A renormalized lower bound for the XYZ chain

Each site n ∈ ℤ has a spin ½, with Pauli matrices Xₙ, Yₙ, Zₙ, and

H = Σₙ [XₙXₙ₊₁ + 0.5 YₙYₙ₊₁ + 0.75 ZₙZₙ₊₁].

Bound the ground-state energy per site, e, by consistent marginals that a matrix-product tensor compresses.

Bounds are rounded outwards (lower ones down, upper ones up). Gaps come from the printed numbers.

Turning every second spin by π about y makes the summand −XₙXₙ₊₁ + 0.5 YₙYₙ₊₁ − 0.75 ZₙZₙ₊₁, and all below is in that frame. Take the matrix-product state with A(↑) = [[−2, −1], [−1, 0]] and A(↓) = [[2, −1], [−1, 0]]. On the entries 11, 12, 22 of a symmetric M, its transfer map M → ΣAMAᵀ is [[8, 0, 2], [0, 2, 0], [2, 0, 0]], with leading eigenvalue 4 + 2√5 ≈ 8.47. Contracting with the fixed point [[0.809, 0], [0, 0.191]] (shown rounded) on both sides gives ⟨XₙXₙ₊₁⟩ = 0.8006, ⟨YₙYₙ₊₁⟩ = −0.4223 and ⟨ZₙZₙ₊₁⟩ = 0.4223, so e ≤ −1.3284. Bond dimension χ = 48 gives e ≤ −1.3555. The best product state found has −1.0000, which puts the correlation energy at about 0.3555. Gaps to −1.3555, in brackets below, are fractions of that.

Minimizing the energy over density matrices of a window whose left and right marginals agree gives e ≥ −2.25001 on 2 sites (252%), −1.519 on 3 (46%), −1.519 on 4 (46%), −1.424 on 5 (19%), −1.424 on 6 (19%), −1.392 on 7 (10%) and −1.392 on 8 (10%), the last in 8 s.

Beyond six sites, keep only ω = (1⊗W⊗1)ρ(1⊗W⊗1)ᵀ, of side 4χ², where W sends the inner spins to the product of their matrices: ↑↑ → [[5, 2], [2, 1]], ↑↓ → [[−3, 2], [−2, 1]], ↓↑ → [[−3, −2], [2, 1]], ↓↓ → [[5, −2], [−2, 1]], and so on. If R and L multiply in one more spin's matrix on the right and on the left, the next length's ω′ ⪰ 0 has tr_right ω′ = (1⊗R)ω(1⊗R)ᵀ and tr_left ω′ = (L⊗1)ω(L⊗1)ᵀ. The state is also averaged over the rotation by π about z and the rotation by π about x, which the six-site ρ must respect. The true state meets all these conditions whatever the tensor, so each entry below is a lower bound on e. A column ends when it stalls, closes the gap or reaches a preset length.

sites | side of ρ | the tensor above | a χ = 3 tensor with energy −1.3488 | a χ = 4 tensor with energy −1.3533
8 | 256 | −1.392 (10%), 0.08 s | −1.392 (10%), 0.2 s | −1.392 (10%), 2 s
12 | 4096 | −1.383 (7.7%), 0.1 s | −1.372 (4.6%), 0.7 s | −1.371 (4.4%), 9 s
16 | 65536 | −1.382 (7.5%), 0.2 s | −1.366 (3.0%), 1 s | −1.3640 (2.4%), 15 s
24 | 2²⁴ | not run | −1.3632 (2.2%), 2 s | −1.3601 (1.3%), 29 s
32 | 2³² | not run | −1.3629 (2.1%), 4 s | not run

Compression leaves a gap of 0.0046 at best in this table, 7.9 times smaller than the 0.0365 of eight full sites. A random χ = 2 tensor gives −1.379 (6.6%) on 12 sites, which beats the tensor above there. Altogether −1.3601 ≤ e ≤ −1.3555. The lower bound comes from the table's entry for 24 sites and χ = 4, and the upper from the state with χ = 48, by separate certificates that are not printed.

uncertified mean, in the turned frame | optimum on 24 sites, χ = 4 | a trial state of large χ
XₙXₙ₊₁ | 0.7062 | 0.7136
YₙYₙ₊₁ | −0.4955 | −0.4876
ZₙZₙ₊₁ | 0.5415 | 0.5309